Raising a lower bound a few operators at a time: 4 electrons in 4 orbitals of isodiazene with its N1–H4 bond stretched to 1.70 Å

Isodiazene (H₂N₂, SMILES [NH2+]=[N-], with its heavy atoms numbered from the left), with its N1–H4 bond stretched from 1.06 to 1.70 Å. Bond lengths in Å: N1–N2 1.19. We keep 4 electrons in 4 localized RHF/6-31G orbitals, and freeze the other 12. Filled in the mean field: 1 = σ(N1–H4), 2 = π(N1–N2). Empty: 3 = π*(N1–N2), 4 = σ*(N2–N1–H4).

Let a_p and b_p remove an up and a down electron from orbital p, and E_pq = a_p†a_q + b_p†b_q. Then H = Σ h_pq E_pq + ½ Σ (pq|rs) (E_pq E_rs − δ_qr E_ps) is defined by these rounded integrals, with h_pq = h_qp and (pq|rs) = (qp|rs) = (rs|pq). Any others are set to zero. That can drop small repulsion integrals, apart from their mean field, which we add to h. With that and the rounding, this H is only a model of the active space. Energies are in millihartree.
h11 = −1868, h22 = −1949, h33 = −1395, h44 = −1462, h14 = −296, h23 = −242
(11|11) = 497, (11|22) = 419, (11|33) = 354, (11|44) = 475, (22|22) = 559, (22|33) = 522, (22|44) = 411, (33|33) = 619, (33|44) = 386, (44|44) = 504
(12|12) = 16, (13|13) = 8, (14|14) = 145, (23|23) = 153, (24|24) = 13, (34|34) = 13
(11|14) = 52, (11|23) = 94, (22|14) = 128, (22|23) = 65, (33|14) = 98, (33|23) = −63, (44|14) = 17, (44|23) = 57
(12|13) = 11, (12|24) = 12, (12|34) = 10, (13|24) = 9, (13|34) = 7, (14|23) = 49, (24|34) = 7

E₀ is the lowest energy of this finite-basis H for 4 electrons with total spin 0. ⟨H⟩ is linear in the moments γ_pq = ⟨E_pq⟩ and Γ(pq|rs) = ⟨E_pq E_rs⟩ − δ_qr γ_ps, the spin-free one- and two-electron reduced density matrices (RDMs). As H is real, we can take the state to be real, with γ_pq = γ_qp and Γ(pq|rs) = Γ(rs|pq) = Γ(qp|sr). Minimizing ⟨H⟩ over all values of the moments that meet a chosen set of necessary conditions is a semidefinite program, and gives a lower bound (the variational 2-RDM method, or bootstrap).

Our operators are the excitations E_pq, the triplet excitations M_pq = √6 b_p†a_q, the singlet pairs S_pq = b_q a_p + b_p a_q, the triplet pairs T_pq = √6 a_q a_p, the hole pairs S† and T†, and c_p = √2 a_p and c†. The square roots only clear fractions. Averaging a state over all directions of its spin leaves γ and Γ unchanged, so we always do so, for trial states too. Then γ and Γ determine the averages of our operators' products. Normal ordering gives
⟨E_pq†E_rs⟩ = δ_pr γ_qs + Γ(qp|rs)
⟨M_pq†M_rs⟩ = 3δ_pr γ_qs − Γ(qp|rs) − 2Γ(qs|rp)
⟨S_pq†S_rs⟩ = Γ(pr|qs) + Γ(ps|qr)
⟨T_pq†T_rs⟩ = Γ(pr|qs) − Γ(ps|qr)
For holes, add 2δ_pq w_rs + 2δ_rs w_pq − δ_ps w_rq − δ_rq w_ps to each Γ(pq|rs), where w = δ − γ.

The N-representability conditions that we impose are:
- Sum rules, two for the number of electrons and one for the total spin: Σ γ_pp = 4, Σ_r Γ(pq|rr) = 3γ_pq and Σ_r Γ(pr|rq) = 0.
- Box bounds: 0 ≤ γ_pp ≤ 2, 0 ≤ Γ(pp|qq) ≤ 4, and any other γ is within ±1 and Γ within ±2.
- ⟨A†A⟩ ≥ 0 for each single operator A above.
- The square O†O has ⟨O†O⟩ ≥ 0 for every real combination O of the operators in a chosen basis, so that their moment matrix ⟨A†B⟩ is positive semidefinite. It has a block for each type of operator, and the constant 1 counts as type E. Complete blocks give the P (S, T), Q (S†, T†) and G (E, M) conditions.

This H is small enough to diagonalize, so we do that first. To make a trial state, we take the main kets of the exact lowest state, and optimize and round their amplitudes. This trial state, which we don't normalize, gives an upper bound. In its kets, pq creates the singlet pair a_p†b_q† + a_q†b_p†, and pp creates a_p†b_p†.
ψ = 100|11 22⟩ − 17|11 33⟩ − 17|22 44⟩ − 4|11 23⟩ + 3|33 44⟩ + 2|12 34⟩ − 2|14 23⟩
Its energy is U ≈ −4989.645, and its correlation energy, counted from its first ket, is 56. The orbitals hold 1.94, 1.94, 0.06 and 0.06 electrons. By the gap we mean U minus the lower bound, and by a gain or loss a rise or fall of the lower bound. We also solve with complete blocks beforehand, and use that bound and E₀ to judge our progress and decide when to stop.

We start from an empty basis, and add 16 operators by a quick search that, after each solve, takes the candidate with the highest estimated gain per operator. That gives this basis:
Block E: E11, E14, E22, E23, E32, E33, E41, E44
Block S: S13, S24
Block S†: all but S12†, S13†, S24† and S34†
The bound is then −5095.9.

At each step we look for single operators or small groups that would rule out the current minimizer, and shortlist them, mainly by cheap estimates that use ψ. We try each candidate by solving again, and keep the one that raises the bound most per operator. Those that we show or work through are picked afterwards: the winner, and a sample that favours large gains and violations. Choices are made before rounding, and ties or very near ties are broken arbitrarily. Gains, losses and computed bounds follow from the rounded gaps, so a very small gain or loss shows as zero. Moments, matrix entries, weights and other diagnostics are each rounded from unrounded values, so they can disagree in the last digits, or show as zero when small. Numbers are computed in floating point unless they are called proved. Proved bounds are rounded outwards, and the windows between them come from the printed numbers, as do percentages. By the minimizer we mean the optimal moments, taken near their analytic centre if they aren't unique.

The dual solution is a certificate: it writes ⟨H⟩ as the bound plus nonnegative terms, such as weighted squares. A term's slack is its value in ψ, so the slacks add up to the gap and show where the bound, or ψ, falls short. In a tight certificate, an operator's square can therefore have a large weight only if the operator nearly annihilates ψ. A certificate's split into squares isn't unique, so squares that we quote in different places can come from different splits.

Step 1. The gap is 106.3. We try 22 candidates, and show 7.
(a) The minimizer has Γ(24|43) = 2 (0.00 in ψ; coefficient 14 in ⟨H⟩, counting every term with this moment), Γ(22|44) = 0.06, Γ(23|44) = 0.02, Γ(24|42) = −0.06, Γ(33|44) = 0.06 and Γ(34|43) = 0.00. For O = S24 − S34,
⟨O†O⟩ = [Γ(22|44) + Γ(24|42)] + [Γ(33|44) + Γ(34|43)] − 2[Γ(23|44) + Γ(24|43)] = 0.00 + 0.06 − 4.04 = −3.98, against 0.06 in ψ.
Adding S34 would constrain Γ(13|34) and Γ(24|43), whose box-bound terms have slack 20 + 16 = 36. It gains 36.1.
(b) The minimizer has Γ(12|31) = −1.96 (0.06 in ψ; coefficient 22 in ⟨H⟩), Γ(11|22) = 3.78, Γ(11|23) = −0.13, Γ(11|33) = 0.07, Γ(12|21) = −1.91 and Γ(13|31) = −0.06. For O = S13 + 0.6 S12,
⟨O†O⟩ = [Γ(11|33) + Γ(13|31)] + 0.36[Γ(11|22) + Γ(12|21)] + 1.2[Γ(11|23) + Γ(12|31)] = 0.01 + 0.67 − 2.51 = −1.83, against 0.66 in ψ.
Adding S12 gains 35.2.
Gains from other candidates: E24, E31 and E34 → 65.3; M14 and M33 → 19.5; M23 and M41 → 30.6; M34 and M43 → 15.3; S12† and S34† → 37.5.
We keep S34, which takes a singlet pair from π*(N1–N2) and σ*(N2–N1–H4). Since S34 takes an electron from the nearly empty σ*(N2–N1–H4), it nearly annihilates ψ, and its square averages to only 0.0084 there. The new certificate has S34 in the square of S13 + 0.8 S24 − 0.42 S34, with weight 12.

Step 2. The gap is 70.2. We try 22 candidates, and show 11.
Terms with most slack, taking at most one from each block: 18(2 + Γ(13|24)) has 36; the square of S33† + 0.97 S22† + 0.97 S44† + 0.91 S14† + … with weight 3.5 has 20.
(a) The minimizer has Γ(13|24) = −2 (0.00 in ψ; coefficient 18 in ⟨H⟩), γ22 = 1.94, γ33 = 0.06, Γ(11|33) = 0.07, Γ(13|31) = −0.06, Γ(14|23) = −0.19, Γ(22|44) = 0.06 and Γ(24|42) = −0.06. For O = M13 − 0.4 M42,
⟨O†O⟩ = [3γ33 − 2Γ(11|33) − Γ(13|31)] + 0.16[3γ22 − 2Γ(22|44) − Γ(24|42)] + 0.8[Γ(13|24) + 2Γ(14|23)] = 0.10 + 0.92 − 1.90 = −0.88, against 0.73 in ψ.
Adding M13 and M42 would constrain Γ(13|24), whose box-bound term has slack 36. They gain 23.6.
(b) The minimizer has Γ(13|24) = −2 (0.00 in ψ; coefficient 18 in ⟨H⟩). For A = S12† and B = S34†,
⟨A†A⟩ = 2 − γ11 − γ22 + Γ(11|22) + Γ(12|21) = 0
⟨A†B⟩ = Γ(13|24) + Γ(14|23) = −2.19, ⟨B†B⟩ = 2 − γ33 − γ44 + Γ(33|44) + Γ(34|43) = 1.92
So O = A + 0.7B has ⟨O†O⟩ = −2.1, against 0.77 in ψ.
Adding S12† and S34† would constrain Γ(13|24), whose box-bound term has slack 36. They gain 37.5, though neither helps alone.
(c) The minimizer has Γ(11|22) = 3.78, Γ(12|21) = −1.90, Γ(33|44) = 0.06 and Γ(34|43) = −0.01. For O = S34 + 0.7 S12,
⟨O†O⟩ = [Γ(33|44) + Γ(34|43)] + 0.49[Γ(11|22) + Γ(12|21)] + 1.4[Γ(13|24) + Γ(14|23)] = 0.05 + 0.92 − 3.07 = −2.10, against 0.77 in ψ.
Adding S12 would constrain Γ(13|24), whose box-bound term has slack 36. It gains 32.6.
Gains from other candidates: E13, E24 and E31 → 37.2; E13, E24 and E42 → 37.1; E24 and E31 → 31.9; M13, M24 and M31 → 28.7; M23 and M41 → 30.4; M24 and M31 → 23.4; M34 and M43 → 15.2; T14† and T23† → 3.9.
We keep S12, which takes a singlet pair from σ(N1–H4) and π(N1–N2). The new certificate has S12 in the square of S34 + 0.22 S12 + 0.07 S24 − 0.06 S13, with weight 41, and its cross terms with S12 supply all of the coefficient 18 of Γ(13|24) in ⟨H⟩.

Step 3. The gap is 37.6. We try 22 candidates, and show 9.
(a) The minimizer has Γ(34|34) = −1.89 (0.00 in ψ; coefficient 13 in ⟨H⟩), Γ(33|33) = 0.01 and Γ(44|44) = 0.03. For O = S33 + S44,
⟨O†O⟩ = 2Γ(33|33) + 2Γ(44|44) + 4Γ(34|34) = 0.02 + 0.06 − 7.56 = −7.48, against 0.22 in ψ.
Adding S33 and S44 gains 15.0, though neither helps alone.
(b) The minimizer has Γ(12|43) = −2 (0.00 in ψ; coefficient 20 in ⟨H⟩), γ11 = 1.94, γ33 = 0.06, γ44 = 0.07, Γ(12|21) = −1.90, Γ(12|34) = −0.06 and Γ(34|43) = 0.02. For O = E43 + 0.7 E21 + 0.7 E34,
⟨O†O⟩ = [γ33 + Γ(34|43)] + 0.49[γ11 + Γ(12|21)] + 0.49[γ44 + Γ(34|43)] + 1.4Γ(12|43) + 1.4Γ(34|34) + 0.98Γ(12|34) = 0.08 + 0.02 + 0.04 − 2.80 − 2.65 − 0.06 = −5.37, against 0.09 in ψ.
Adding E21, E34 and E43 gains 18.4, though none of them helps alone.
(c) For O = E34 + E43,
⟨O†O⟩ = [γ44 + Γ(34|43)] + [γ33 + Γ(34|43)] + 2Γ(34|34) = 0.09 + 0.08 − 3.78 = −3.61, against 0.12 in ψ.
Adding E34 and E43 gains 14.3, though neither helps alone.
Gains from other candidates: E12 and E34 → 3.9; E12, E34 and E43 → 18.4; E21 and E43 → 3.9; M13 and M24 → 3.9; M34 and M43 → 15.1; T14† and T23† → 4.0.
We keep M34 and M43. Since M43 takes an electron from the nearly empty π*(N1–N2), it nearly annihilates ψ, and its square averages to only 0.17 there. The new certificate has M43 in the square of M43 − 0.74 M34, with weight 2.1, and its cross terms with M43 supply 9.3 of the coefficient 13 of Γ(34|34) in ⟨H⟩.

If a square averages to −v at the minimizer, forcing it up to zero should raise the bound by about kv²/2, where k is its stiffness. A new operator often gains more than that, since it allows other squares too. One extra solve gives the stiffness of every square: 1/k = gᵀ(∇²Φ)⁻¹g, where g is the gradient of that average with respect to the independent moments, and Φ = −μ Σ log det is the interior-point solver's barrier, summed over the blocks and scalar inequalities, at the central path's point with μ = gap/200. These estimates can be a poor guide, so we leave them out at steps where box bounds account for much of the gap, and out of a step's table, or its set of worked examples, if that has an estimate far above the gap.

Step 4. The gap is 22.52. We try 21 candidates, and show 11.
Slack in each block or other part of the certificate, leaving out any that rounds to zero: box bounds 4.0, single operators 4.3, E 4.9, M 0.6, S 4.9, S† 3.8.
(a) The minimizer has Γ(12|43) = −2 (0.00 in ψ; coefficient 20 in ⟨H⟩), Γ(13|42) = 1.98 (0.00 in ψ; coefficient 18 in ⟨H⟩), Γ(11|44) = 0.04, Γ(14|41) = 0.03, Γ(22|33) = 0.04 and Γ(23|32) = 0.04. For O = T14 + T23,
⟨O†O⟩ = [Γ(11|44) − Γ(14|41)] + [Γ(22|33) − Γ(23|32)] + 2[Γ(12|43) − Γ(13|42)] = 0.01 + 0.00 − 7.96 = −7.95, against less than 0.01 in ψ.
Adding T14 and T23 would give the enlarged matrix the lowest eigenvalue −4.0, whose eigenvector's square has stiffness 4.8, which suggests a gain of 38, except that a gain can't exceed the gap. They gain 3.97.
(b) The minimizer has γ11 = 1.93, γ33 = 0.07, Γ(11|22) = 3.73, Γ(12|21) = −1.88, Γ(33|44) = 0.08 and Γ(34|43) = 0.02. For O = M21 + M43,
⟨O†O⟩ = [3γ11 − 2Γ(11|22) − Γ(12|21)] + [3γ33 − 2Γ(33|44) − Γ(34|43)] − 2[Γ(12|43) + 2Γ(13|42)] = 0.21 + 0.03 − 3.92 = −3.68, against 0.35 in ψ.
Adding M21 would give eigenvalue −1.8 and stiffness 18, so we expect 29, except that a gain can't exceed the gap. It gains 3.77.
(c) The minimizer has Γ(33|33) = 0.015 (0.06 in ψ), Γ(23|23) = −0.38 (−0.33 in ψ; coefficient 153 in ⟨H⟩) and Γ(22|22) = 1.92. For O = S33 + 0.2 S22,
⟨O†O⟩ = 2Γ(33|33) + 0.08Γ(22|22) + 0.8Γ(23|23) = 0.030 + 0.154 − 0.304 = −0.120, against 0.003 in ψ.
Adding S22 and S33 would give eigenvalue −0.11 and stiffness 500, so we expect 3.0. They gain 4.50, though neither helps alone.
Gains from other candidates: E12 and E34 → 3.87; E21 and E43 → 3.87; M12 → 3.71; M13 and M24 → 7.48; S23 and S44 → 1.45; S12†, S24† and S34† → 6.32; S12† and S34† → 5.67; T14† and T23† → 3.97.
We keep M21, which moves an electron from σ(N1–H4) to π(N1–N2) and flips its spin.

Step 5. The gap is 18.75. We try 21 candidates, and show 6.
The off-diagonal moments that lower the minimizer's energy most, relative to ψ, are Γ(14|22) = −0.05 (0.00 in ψ; coefficient 256 in ⟨H⟩), Γ(23|23) = −0.38 (−0.33 in ψ; coefficient 153 in ⟨H⟩) and Γ(14|14) = −0.37 (−0.33 in ψ; coefficient 145 in ⟨H⟩).
The minimizer has Γ(13|43) = −0.24 (0.00 in ψ; coefficient 14 in ⟨H⟩), γ33 = 0.07, γ44 = 0.08, Γ(13|31) = −0.07 and Γ(34|43) = 0.02. For O = E13 + 0.8 E34,
⟨O†O⟩ = [γ33 + Γ(13|31)] + 0.64[γ44 + Γ(34|43)] + 1.6Γ(13|43) = 0.00 + 0.06 − 0.38 = −0.32, against 0.041 in ψ.
Adding E13 and E34 would give eigenvalue −0.20 and stiffness 280, so we expect 5.6. They gain 2.05, though neither helps alone.
Other candidates:
add | lowest eigenvector of the enlarged matrix | eigenvalue −v | eigenvector's square in ψ | k | kv²/2 | gain
E24, E43 | 0.8 E24 + 0.6 E43 | −0.21 | 0.027 | 200 | 4.4 | 1.49
M13 | 0.7 M34 − 0.7 M13 − 0.1 M43 − 0.07 M21 | −0.65 | 0.10 | 37 | 7.8 | 2.34
M24 | 0.7 M43 − 0.7 M24 + 0.1 M21 − 0.06 M34 | −0.69 | 0.10 | 22 | 5.2 | 1.63
S14, S22, S33 | 0.8 S33 + 0.6 S14 + 0.1 S22 | −0.49 | 0.003 | 100 | 12 | 6.81
S12†, S34† | S12† + 0.2 S34† | −0.094 | 0.043 | 1400 | 6.2 | 5.62
We keep S12† and S34†. To see why S12† and S34† go together, note that S12†|12 34⟩ = −2 S34†|11 22⟩ and S12†|14 23⟩ = S34†|11 22⟩. In ψ, |12 34⟩, |14 23⟩ and |11 22⟩ have amplitudes 2, −2 and 100, so they cancel in S12† + 0.06 S34†. Its square averages to 0.0013 in ψ, against 0.0084 for S12† alone. The new certificate has S34† in the square of S12† + 0.07 S34†, with weight 126, and its cross terms with S34† supply 18 of the coefficient 98 of Γ(14|23) in ⟨H⟩.

Step 6. The gap is 13.13. We try 20 candidates, and show 10.
(a) The minimizer has Γ(13|43) = −0.23 (0.00 in ψ; coefficient 14 in ⟨H⟩), γ33 = 0.07, γ44 = 0.07, Γ(11|33) = 0.07, Γ(13|31) = −0.07, Γ(33|44) = 0.06 and Γ(34|43) = −0.02. For O = M13 − M34,
⟨O†O⟩ = [3γ33 − 2Γ(11|33) − Γ(13|31)] + [3γ44 − 2Γ(33|44) − Γ(34|43)] + 6Γ(13|43) = 0.14 + 0.11 − 1.38 = −1.13, against 0.18 in ψ.
Adding M13 would give eigenvalue −0.58 and stiffness 53, so we expect 8.9. It gains 2.26.
(b) The minimizer has Γ(24|34) = −0.24 (0.00 in ψ; coefficient 14 in ⟨H⟩), Γ(22|44) = 0.08 and Γ(24|42) = −0.07. For O = M24 − M43,
⟨O†O⟩ = [3γ44 − 2Γ(22|44) − Γ(24|42)] + [3γ33 − 2Γ(33|44) − Γ(34|43)] + 6Γ(24|34) = 0.12 + 0.11 − 1.44 = −1.21, against 0.19 in ψ.
Adding M24 would give eigenvalue −0.62 and stiffness 27, so we expect 5.2. It gains 1.38.
Gains from other candidates: E13, E24 and E43 → 1.63; E13 and E34 → 1.97; E21, E24 and E43 → 1.75; M31 → 0.31; S11, S23 and S44 → 1.47; S14 and S33 → 1.85; S22 and S33 → 0.20; S24† → 0.68.
We keep M13, which moves an electron from π*(N1–N2) to σ(N1–H4) and flips its spin.

Step 7. The gap is 10.87. We try 18 candidates, and show 8.
Terms with most slack: the square of S24 + 0.21 S13 − 0.08 S34 + 0.03 S12 with weight 47 has 2.7; the square of E23 + 0.62 E14 − 0.34 E33 + 0.23 E32 + … with weight 172 has 2.2; the square of S24† with weight 34 has 1.9.
(a) The minimizer has Γ(14|22) = −0.028 (0.004 in ψ; coefficient 256 in ⟨H⟩) and Γ(12|24) = −0.028 (−0.004 in ψ; coefficient 24 in ⟨H⟩). For A = S24† and B = S12†,
⟨A†A⟩ = 2 − γ22 − γ44 + Γ(22|44) + Γ(24|42) = 0
⟨A†B⟩ = −γ14 + Γ(12|24) + Γ(14|22) = −0.055, ⟨B†B⟩ = 2 − γ11 − γ22 + Γ(11|22) + Γ(12|21) = 0.01
So O = A + 0.9B has ⟨O†O⟩ = −0.091, against 0.056 in ψ.
Adding S24† would give eigenvalue −0.052 and stiffness 370, so we expect 0.50. It gains 0.34.
(b) The minimizer has Γ(24|34) = −0.18 (0.00 in ψ; coefficient 14 in ⟨H⟩), γ33 = 0.07, γ44 = 0.07, Γ(22|44) = 0.07, Γ(24|42) = −0.07, Γ(33|44) = 0.06 and Γ(34|43) = −0.01. For O = M24 − M43,
⟨O†O⟩ = [3γ44 − 2Γ(22|44) − Γ(24|42)] + [3γ33 − 2Γ(33|44) − Γ(34|43)] + 6Γ(24|34) = 0.14 + 0.10 − 1.08 = −0.84, against 0.19 in ψ.
Adding M24 would give eigenvalue −0.47 and stiffness 12, so we expect 1.3. It gains 1.12.
(c) The minimizer has Γ(11|11) = 1.93, Γ(12|13) = 0.03, Γ(14|14) = −0.37, Γ(22|33) = 0.03, Γ(23|32) = 0.03 and Γ(44|44) = 0.06. For O = S44 + 0.9 S23 + 0.2 S11,
⟨O†O⟩ = 2Γ(44|44) + 0.81[Γ(22|33) + Γ(23|32)] + 0.08Γ(11|11) + 3.6Γ(24|34) + 0.8Γ(14|14) + 0.72Γ(12|13) = 0.12 + 0.05 + 0.15 − 0.65 − 0.30 + 0.02 = −0.61, against 0.014 in ψ.
Adding S11, S23 and S44 would give eigenvalue −0.33 and stiffness 19, so we expect 1.0. They gain 0.71, though none of them helps alone.
Gains from other candidates: E21, E24 and E43 → 1.15; E21 and E43 → 0.05; M42 → 0.04; S22 and S33 → 0.22; S23 and S44 → 0.39.
We keep M24, which moves an electron from σ*(N2–N1–H4) to π(N1–N2) and flips its spin. The new certificate has M24 in the square of M13 − 0.98 M34 + 0.92 M43 − 0.71 M24 + …, with weight 1.8, and its cross terms with M24 supply 7.0 of the coefficient 14 of Γ(24|34) in ⟨H⟩.

Step 8. The gap is 9.75. We try 22 candidates, and show 8.
Slack by part: single operators 2.7, E 2.7, M 0.5, S 2.7, S† 1.2.
(a) The minimizer has Γ(22|33) = 0.028 (0.007 in ψ), Γ(23|23) = −0.359 (−0.328 in ψ; coefficient 153 in ⟨H⟩), Γ(23|32) = 0.028 (0.005 in ψ; coefficient 153 in ⟨H⟩), γ22 = 1.93 and γ33 = 0.071. For O = M23 − 0.2 M32,
⟨O†O⟩ = [3γ33 − 2Γ(22|33) − Γ(23|32)] + 0.04[3γ22 − 2Γ(22|33) − Γ(23|32)] + 1.2Γ(23|23) = 0.129 + 0.228 − 0.431 = −0.074, against 0.0075 in ψ.
Adding M23 and M32 would give eigenvalue −0.072 and stiffness 940, so we expect 2.4. They gain 2.07, though neither helps alone.
(b) The minimizer has Γ(12|43) = −0.07 (0.00 in ψ; coefficient 20 in ⟨H⟩), Γ(11|44) = 0.02, Γ(13|42) = 0.02 and Γ(14|41) = 0.02. For O = T14 + T23,
⟨O†O⟩ = [Γ(11|44) − Γ(14|41)] + [Γ(22|33) − Γ(23|32)] + 2[Γ(12|43) − Γ(13|42)] = 0.000 + 0.000 − 0.180 = −0.180, against 0.004 in ψ.
Adding T14 and T23 would give eigenvalue −0.088 and stiffness 12, so we expect 0.05. They gain 0.02.
Gains from other candidates: E21 and E24 → 0.11; E21, E34 and E43 → 0.02; M12 → 0.00; S22, S23 and S33 → 2.89; S24† → 0.38; T14† and T23† → 0.02.
We keep M23 and M32. Note that M23|11 33⟩ = −M32|11 22⟩. These kets have amplitudes −17 and 100 in ψ, so they cancel in M23 − 0.17 M32. Its square averages to 0.0023 in ψ, against 0.17 for M23 alone. The new certificate has M32 in the square of M23 − 0.17 M32, with weight 50, and its cross terms with M32 supply 52 of the coefficient 153 of Γ(23|23) in ⟨H⟩.

Step 9. The gap is 7.68. We try 22 candidates, and show 11.
Terms with most slack: the square of S24 + 0.63 S13 − 0.18 S34 + … with weight 21 has 1.6; the square of E23 + 0.74 E14 − 0.35 E33 + 0.23 E32 + … with weight 153 has 1.5.
(a) The minimizer has γ23 = −0.047 (−0.062 in ψ; coefficient −484 in ⟨H⟩), γ22 = 1.926 (1.937 in ψ), γ33 = 0.074, Γ(22|22) = 1.926, Γ(22|23) = −0.072, Γ(22|33) = 0.02 and Γ(23|32) = 0.02. For O = M22 − 0.4 M23,
⟨O†O⟩ = [3γ22 − 3Γ(22|22)] + 0.16[3γ33 − 2Γ(22|33) − Γ(23|32)] − 0.8[3γ23 − 3Γ(22|23)] = 0.000 + 0.026 − 0.060 = −0.034, against 0.019 in ψ.
Adding M22 would give eigenvalue −0.042 and stiffness 1300, so we expect 1.1. It gains 1.53.
(b) The minimizer has Γ(12|43) = −0.09 (0.00 in ψ; coefficient 20 in ⟨H⟩) and Γ(13|42) = 0.06 (0.00 in ψ; coefficient 18 in ⟨H⟩). For A = T14† and B = T23†,
⟨A†A⟩ = 6 − 3γ11 − 3γ44 + Γ(11|44) − Γ(14|41) = 0
⟨A†B⟩ = Γ(12|43) − Γ(13|42) = −0.15, ⟨B†B⟩ = 6 − 3γ22 − 3γ33 + Γ(22|33) − Γ(23|32) = 0
So O = A + B has ⟨O†O⟩ = −0.30, against 0.004 in ψ.
Adding T14† and T23† would give eigenvalue −0.15 and stiffness 21, so we expect 0.24. They gain 0.20.
(c) The minimizer has Γ(12|43) = −0.09 (0.00 in ψ; coefficient 20 in ⟨H⟩). For A = M24, B = M13, C = M12 and D = M43,
⟨A†A⟩ = 3γ44 − 2Γ(22|44) − Γ(24|42) = 0.136
⟨A†B⟩ = −2Γ(12|43) − Γ(13|42) = 0.120, ⟨B†B⟩ = 3γ33 − 2Γ(11|33) − Γ(13|31) = 0.14
⟨A†C⟩ = −3Γ(12|42) = −0.034, ⟨B†C⟩ = 3γ23 − 2Γ(11|23) − Γ(12|31) = 0.057, ⟨C†C⟩ = 3γ22 − 2Γ(11|22) − Γ(12|21) = 0.12
⟨A†D⟩ = −3Γ(24|34) = −0.072, ⟨B†D⟩ = −Γ(13|34) − 2Γ(14|33) = −0.025, ⟨C†D⟩ = −Γ(12|34) − 2Γ(14|32) = −0.050, ⟨D†D⟩ = 3γ33 − 2Γ(33|44) − Γ(34|43) = 0.10
So O = A − 0.8B + 0.7C + 0.6D has ⟨O†O⟩ = −0.087, against 0.14 in ψ.
Adding M12 would give eigenvalue −0.052 and stiffness 73, so we expect 0.10. It gains 0.14.
Gains from other candidates: M11 and M33 → 1.81; M14, M22 and M41 → 3.60; M14 and M41 → 2.52; M33 → 0.86; S11 and S44 → 0.10; S22, S33 and S44 → 0.21; S24† → 0.22; T14 and T23 → 0.20.
We keep M22, which flips the spin in π(N1–N2). The new certificate has M22 in the square of M22 − 0.84 M23 + 0.11 M32, with weight 40, and its cross terms with M22 supply −202 of the coefficient −484 of γ23 in ⟨H⟩.

Step 10. The gap is 6.15. We try 22 candidates, and show 7.
(a) The minimizer has Γ(13|24) = −0.13 (0.00 in ψ; coefficient 18 in ⟨H⟩). For A = M14, B = M23, C = M32 and D = M41,
⟨A†A⟩ = 3γ44 − 2Γ(11|44) − Γ(14|41) = 0.15
⟨A†B⟩ = −2Γ(12|34) − Γ(14|32) = 0.057, ⟨B†B⟩ = 3γ33 − 2Γ(22|33) − Γ(23|32) = 0.17
⟨A†C⟩ = −2Γ(13|24) − Γ(14|23) = 0.41, ⟨B†C⟩ = −3Γ(23|23) = 1.00, ⟨C†C⟩ = 3γ22 − 2Γ(22|33) − Γ(23|32) = 5.77
⟨A†D⟩ = −3Γ(14|14) = 1.03, ⟨B†D⟩ = −2Γ(13|24) − Γ(14|23) = 0.41, ⟨C†D⟩ = −2Γ(12|34) − Γ(14|32) = 0.06, ⟨D†D⟩ = 3γ11 − 2Γ(11|44) − Γ(14|41) = 5.78
So O = A + 0.8B − 0.2C − 0.2D has ⟨O†O⟩ = −0.21, against 0.014 in ψ.
Adding M14 and M41 would give eigenvalue −0.12 and stiffness 70, so we expect 0.50. They gain 2.07, and separately they gain 0.03 and 0.74.
(b) The minimizer has Γ(13|24) = −0.132 (0.00 in ψ; coefficient 18 in ⟨H⟩), Γ(24|24) = −0.117 (0.00 in ψ; coefficient 13 in ⟨H⟩), γ11 = 1.94, γ22 = 1.93, γ44 = 0.062, Γ(13|31) = −0.07, Γ(13|42) = 0.01 and Γ(24|42) = −0.058. For O = E24 + 0.1 E31 + 0.06 E42,
⟨O†O⟩ = [γ44 + Γ(24|42)] + 0.01[γ11 + Γ(13|31)] + 0.0036[γ22 + Γ(24|42)] + 0.2Γ(13|24) + 0.12Γ(24|24) + 0.012Γ(13|42) = 0.0040 + 0.0187 + 0.0067 − 0.0264 − 0.0140 + 0.0001 = −0.0109, against 0.027 in ψ.
Adding E24, E31 and E42 would give eigenvalue −0.013 and stiffness 2300, so we expect 0.19. They gain 0.26, though none of them helps alone.
Gains from other candidates: E24 and E42 → 0.08; M11 and M33 → 1.49; M12 → 0.01; M41 → 0.74; T14† and T23† → 0.00.
We keep M14 and M41. Note that M14|22 44⟩ = −M41|11 22⟩. These kets have amplitudes −17 and 100 in ψ, so they cancel in M14 − 0.17 M41. Its square averages to 0.0028 in ψ, against 0.17 for M14 alone. The new certificate has M41 in the square of M14 − 0.3 M22 + 0.22 M23 − 0.18 M41 + …, with weight 37, and its cross terms with M41 supply 41 of the coefficient 145 of Γ(14|14) in ⟨H⟩.

Step 11. The gap is 4.08. We try 21 candidates, and show 9.
Slack by part: single operators 0.41, E 0.81, M 1.44, S 0.19, S† 1.23.
Terms with most slack: the square of S22† + 0.34 S11† + 0.28 S14† + 0.22 S23† + … with weight 38 has 0.7; the square of M23 − 0.88 M22 + 0.15 M14 − 0.14 M32 + … with weight 43 has 0.6.
(a) The minimizer has Γ(34|34) = −0.033 (0.000 in ψ; coefficient 13 in ⟨H⟩), Γ(24|24) = −0.11 (0.00 in ψ; coefficient 13 in ⟨H⟩), Γ(22|22) = 1.93, Γ(23|23) = −0.33, Γ(33|33) = 0.055 and Γ(44|44) = 0.06. For O = S33 + 0.6 S44 + 0.2 S22,
⟨O†O⟩ = 2Γ(33|33) + 0.72Γ(44|44) + 0.08Γ(22|22) + 2.4Γ(34|34) + 0.8Γ(23|23) + 0.48Γ(24|24) = 0.110 + 0.043 + 0.154 − 0.079 − 0.264 − 0.053 = −0.089, against 0.044 in ψ.
Adding S22, S33 and S44 would give eigenvalue −0.061 and stiffness 100, so we expect 0.19. They gain 0.18, though none of them helps alone.
(b) The minimizer has Γ(12|34) = −0.069 (−0.038 in ψ; coefficient 20 in ⟨H⟩). For A = E12 and B = E43,
⟨A†A⟩ = γ22 + Γ(12|21) = 0.063
⟨A†B⟩ = Γ(12|34) = −0.0690, ⟨B†B⟩ = γ33 + Γ(34|43) = 0.068
So O = A + B has ⟨O†O⟩ = −0.0070, against 0.048 in ψ.
Adding E12 and E43 would give eigenvalue −0.0040 and stiffness 1900, so we expect 0.02. They gain 0.02, though neither helps alone.
(c) The minimizer has Γ(24|42) = −0.066 (−0.059 in ψ; coefficient 13 in ⟨H⟩), Γ(22|44) = 0.103 (0.113 in ψ), Γ(44|44) = 0.060 (0.056 in ψ), γ22 = 1.935, γ44 = 0.066 and Γ(22|22) = 1.933. For O = M22 − 0.9 M44,
⟨O†O⟩ = [3γ22 − 3Γ(22|22)] + 0.81[3γ44 − 3Γ(44|44)] + 1.8[Γ(22|44) + 2Γ(24|42)] = 0.006 + 0.015 − 0.052 = −0.031, against 0.025 in ψ.
Adding M44 would give eigenvalue −0.027 and stiffness 1200, so we expect 0.44. It gains 0.48.
Gains from other candidates: E12, E34 and E43 → 0.03; E21, E34 and E43 → 0.03; M11 → 0.51; M33 → 0.18; M42 → 0.02; T14 and T23 → 0.00.
We keep M11, which flips the spin in σ(N1–H4).

Step 12. The gap is 3.57. We try 19 candidates.
As a check, we then solve for each operator not yet in block M, with these gains: M12 → 0.00; M31 → 0.00; M33 → 0.21; M42 → 0.01; M44 → 0.21.
And for each not yet in block S†: S13† → 0.05; S24† → 0.03.
The best of these is also the best of our candidates. We keep M33, which flips the spin in π*(N1–N2). The new certificate has M33 in the square of M23 − 0.96 M22 − 0.45 M33 + 0.12 M14 − 0.06 M41 + …, with weight 40, and its cross terms with M33 supply 4.2 of the coefficient 14 of Γ(13|34) in ⟨H⟩.

Step 13. The gap is 3.36. We try 16 candidates, and show 7.
add | eigenvector | −v | in ψ | k | kv²/2 | gain
E12, E43 | 0.7 E12 + 0.7 E43 | −0.010 | 0.024 | 830 | 0.04 | 0.03
E21, E34, E43 | 0.6 E34 + 0.6 E21 + 0.4 E43 | −0.029 | 0.032 | 80 | 0.03 | 0.05
S11, S22, S33, S44 | 0.7 S44 + 0.7 S33 + 0.1 S11 + 0.1 S22 | −0.13 | 0.005 | 89 | 0.75 | 0.42
S11, S33, S44 | 0.8 S44 + 0.5 S33 + 0.2 S11 | −0.060 | 0.033 | 110 | 0.20 | 0.15
S22, S33, S44 | 0.8 S33 + 0.5 S44 + 0.2 S22 | −0.061 | 0.031 | 100 | 0.19 | 0.17
T14, T23 | 0.7 T23 + 0.7 T14 | −0.033 | 0.0022 | 11 | 0.01 | 0.00
T14†, T23† | 0.7 T14† + 0.7 T23† | −0.033 | 0.0022 | 11 | 0.01 | 0.00
We keep S11, S22, S33 and S44. The new certificate has S11 in the square of S33 + 0.21 S44 + 0.17 S22 + 0.08 S11, with weight 14, and its cross terms with S11 supply 4.4 of the coefficient 8 of Γ(13|13) in ⟨H⟩.

With 20 operators added, the bound is −4992.584 and the gap is 2.939. We stop here to keep the program small.

To judge what completing one block would gain, we can add up kv²/2 over the negative eigenvectors that it would have at the last minimizer:
block | lowest eigenvalue | Σ kv²/2 | gain
E | −0.041 | 0.48 | 0.627
M | −0.037 | 0.25 | 0.121
S | −0.051 | 2.6 | 0.359
S† | −0.0011 | 0.032 | 0.048
T | −0.0089 | 0.003 | 0.005
T† | −0.0089 | 0.003 | 0.005
Completing every block, which gives all of P, Q and G, would leave a gap of 2.034. Adding the T1 and T2 conditions as well, ⟨O†O + OO†⟩ ≥ 0 for every cubic O, would leave 0.518.

Call an orbital full if it holds over 1.5 electrons in ψ, empty if under 0.5, and otherwise half-full. This is what the bound loses when a whole class of operators is taken out of the basis, leaving aside the constant and any linear operators:
block | takes electrons from | puts them into | operators | loss
E | full | full | 2 | 8.23
E | empty | full | 2 | 166.2
E | full | empty | 2 | 135.8
E | empty | empty | 2 | 10.55
M | full | full | 3 | 0.80
M | empty | full | 4 | 2.97
M | full | empty | 2 | 1.35
M | empty | empty | 3 | 0.79
S | full, full | – | 3 | 0.42
S | empty, full | – | 2 | 0.000
S | empty, empty | – | 3 | 0.42
S† | – | full, full | 3 | 72.0
S† | – | empty, full | 2 | 48.9
S† | – | empty, empty | 3 | 1.15

A cheaper search takes the candidate with the highest score per operator at each step, without trying the others. Let −v be the lowest eigenvalue that the candidate's block would have at the minimizer, and s the average in ψ of that eigenvector's square. To offset the factors √6, we divide the violations in blocks M, T and T† by 3 before comparing them. From the same start, each score picks up to 14 operators, and stops sooner if it finds no candidate that fits. These are its picks, and the gap after each:
By the violation v: S34 → 70.2; S33 and S44 → 55.1; S12 → 22.61; E13 and E24 → 18.66; S23 → 17.14; S14 → 15.50; S22 → 7.48; S11 → 5.02; M14, M23, M32 and M41 → 3.31.
By the relative violation v/(v + s): S34 → 70.2; S12 → 37.6; T14 and T23 → 33.6; S22 and S33 → 29.74; S44 → 13.58; S14 → 10.96; S11 → 8.11; S23 → 5.00; M23 and M32 → 4.51; M41 → 3.73; M14 → 3.30.
By their product v²/(v + s): S34 → 70.2; S33 and S44 → 55.1; S12 → 22.61; E13 and E24 → 18.66; S23 → 17.14; S14 → 15.50; S22 → 7.48; S11 → 5.02; M14, M23, M32 and M41 → 3.31.
The search above left 4.08 after 14 operators.

The sum-of-squares certificate for the conditions that we chose, rounded to rational numbers and verified in exact arithmetic, proves E₀ ≥ −4992.584. These are some of its main squares:
weight | operator | slack
235 | E14 − 0.2 E44 + 0.19 E22 + 0.18 E41 + … | 0.41
218 | E23 − 0.49 E33 + 0.46 E11 − 0.42 E22 + … | 0.42
50 | M14 − 0.26 M22 − 0.18 M33 − 0.17 M41 + … | 0.17
47 | M22 − 0.89 M23 + 0.43 M33 + 0.25 M11 + … | 0.35
45 | S22† + 0.76 S23† + 0.14 S33† + 0.13 S14† + … | 0.56
14 | S33 + 0.21 S44 + 0.17 S22 + 0.08 S11 | 0.09
Note that E14|22 44⟩ = E41|11 22⟩. These kets have amplitudes −17 and 100 in ψ, so they cancel in E14 + 0.17 E41. Its square averages to 0.0071 in ψ, against 0.063 for E14 alone.

With the trial state, we have proved −4992.584 ≤ E₀ ≤ −4989.644, a window of 2.940, or 5.3% of ψ's correlation energy. Our earlier diagonalization gave E₀ ≈ −4990.033, so the lower bound is off by 2.551 and the upper by 0.389.